Temple and Schur bounds for Mn₅ as a centred tetrahedron

Sites 1, 4, 5 are Mn⁴⁺ (s = 3/2); sites 2, 3 are Mn³⁺ (s = 2). H = Σ J Sᵢ·Sⱼ over 10 bonds (model values, cm⁻¹):
J = 45 on 1–3
J = 40 on 1–2, 2–4, 3–4
J = 30 on 1–4
J = −11 on 1–5
J = −10 on 2–5, 3–5, 4–5
J = −4 on 2–3
Bound E(S), the lowest energy of total spin S, and find the ground state's spin.

Bounds are rounded outwards (lower ones down, upper ones up), and the squared elements w and the terms of Schur's sum are rounded up. Errors and differences come from the printed numbers.

With S(…) summing spins, H is H₀ = 30 S₁·S₄ − 4 S₂·S₃ + 40 S(1,4)·S(2,3) − 10 S(1,2,3,4)·S₅ plus V = 5 S₁·S₃ − S₁·S₅. If S(1,4), S(2,3) and S(1,2,3,4) have spins a, b and c, H₀ has Kambe's levels ε = −5 a(a+1) − 22 b(b+1) + 25 c(c+1) − 5 S(S+1) − 69.75. Piece by piece,
  5 S₁·S₃ ≥ −5×(3/2)×(2 + 1) = −22.5
  −S₁·S₅ ≥ −(3/2)×(3/2) = −2.25
So V ≥ −22.5 − 2.25 = −24.75.

By Weyl, a sector's nth level is at least its nth ε − 24.75; ρ is this bound for n = 2. Its first Kambe state has ⟨H⟩ = η ≥ E, where each bond of V adds J × projection factors × the dot product of the groups it joins. V's squared elements w to other states follow from 6j symbols, and only nonzero ones are listed. Temple gives E ≥ η − Σw/(ρ − η) if η < ρ. The Schur complement gives E ≥ L if L < ρ and Σ w/(ε − 24.75 − L) ≤ η − L.

S = 5/2, 46 multiplets: (a, b, c) = (3, 4, 1) at ε = −563.5, (3, 4, 2) at −463.5, (2, 4, 2) at −433.5, (3, 3, 1) at −387.5, …
  η = −563.5 + 5×(1/2)×(1/2)×(−15) − 1×(−3/4)×(3/2) = −581.125, and ρ = −488.25.
  To (3, 4, 2) at −463.5: w = 189/64 < 2.954
  To (2, 4, 2) at −433.5: w = 189/160 < 1.182
  To (3, 3, 1) at −387.5: w = 5²×27/112 < 6.027
  To (2, 3, 1) at −357.5: w = 5²×27/28 < 24.11
  Temple: E ≥ −581.125 − 34.273/92.875 ≥ −581.495.
  Schur: L = −581.324 works, as 2.954/93.074 + 1.182/123.074 + 6.027/169.074 + 24.11/199.074 ≤ 0.0318 + 0.0097 + 0.0357 + 0.1212 = 0.1984 ≤ 0.199.

S = 3/2, 40 multiplets: (a, b, c) = (3, 4, 1) at ε = −538.5, (3, 4, 2) at −438.5, (3, 3, 0) at −412.5, (2, 4, 2) at −408.5, …
  η = −538.5 + 5×(1/2)×(1/2)×(−15) − 1×(−3/4)×(−1) = −558, and ρ = −463.25.
  To (3, 4, 2) at −438.5: w = 9/4 = 2.25
  To (2, 4, 2) at −408.5: w = 9/10 = 0.9
  To (3, 3, 1) at −362.5: w = 5²×27/112 < 6.027
  To (2, 3, 1) at −332.5: w = 5²×27/28 < 24.11
  Temple: E ≥ −558 − 33.287/94.75 ≥ −558.352.
  Schur: L = −558.187 works, as 2.25/94.937 + 0.9/124.937 + 6.027/170.937 + 24.11/200.937 ≤ 0.0237 + 0.0073 + 0.0353 + 0.12 = 0.1863 ≤ 0.187.

Diagonalization certifies −581.306851 ≤ E(5/2) ≤ −581.306850. Errors from that upper end, relative to η − E ≈ −581.125 + 581.30685 = 0.18185, with Schur and Ritz keeping the lowest Kambe states exactly:
  Weyl: ≥ −588.25 (3818%)
  Temple: ≥ −581.495 (103%)
  1 state: ≥ −581.324 (9.4%), ≤ −581.125 (100%)
  2 states: ≥ −581.320 (7.2%), ≤ −581.154 (84%)
  3 states: ≥ −581.319 (6.7%), ≤ −581.161 (80%)
  5 states: ≥ −581.306870 (0.011%), ≤ −581.30658 (0.15%)
With the true second level, about −480.4, in place of ρ, Temple's formula would give −581.125 − 34.273/100.725 ≈ −581.465, an error of 87%.

For other spins Weyl gives E(1/2) ≥ −548.25 from (3, 4, 1), E(7/2) ≥ −523.25 from (3, 4, 2), E(9/2) ≥ −418.25 from (3, 4, 3), and no less for the rest. So S = 5/2 is lowest, by between −558.187 + 581.30685 = 23.11985 and −558 + 581.306851 = 23.306851 cm⁻¹.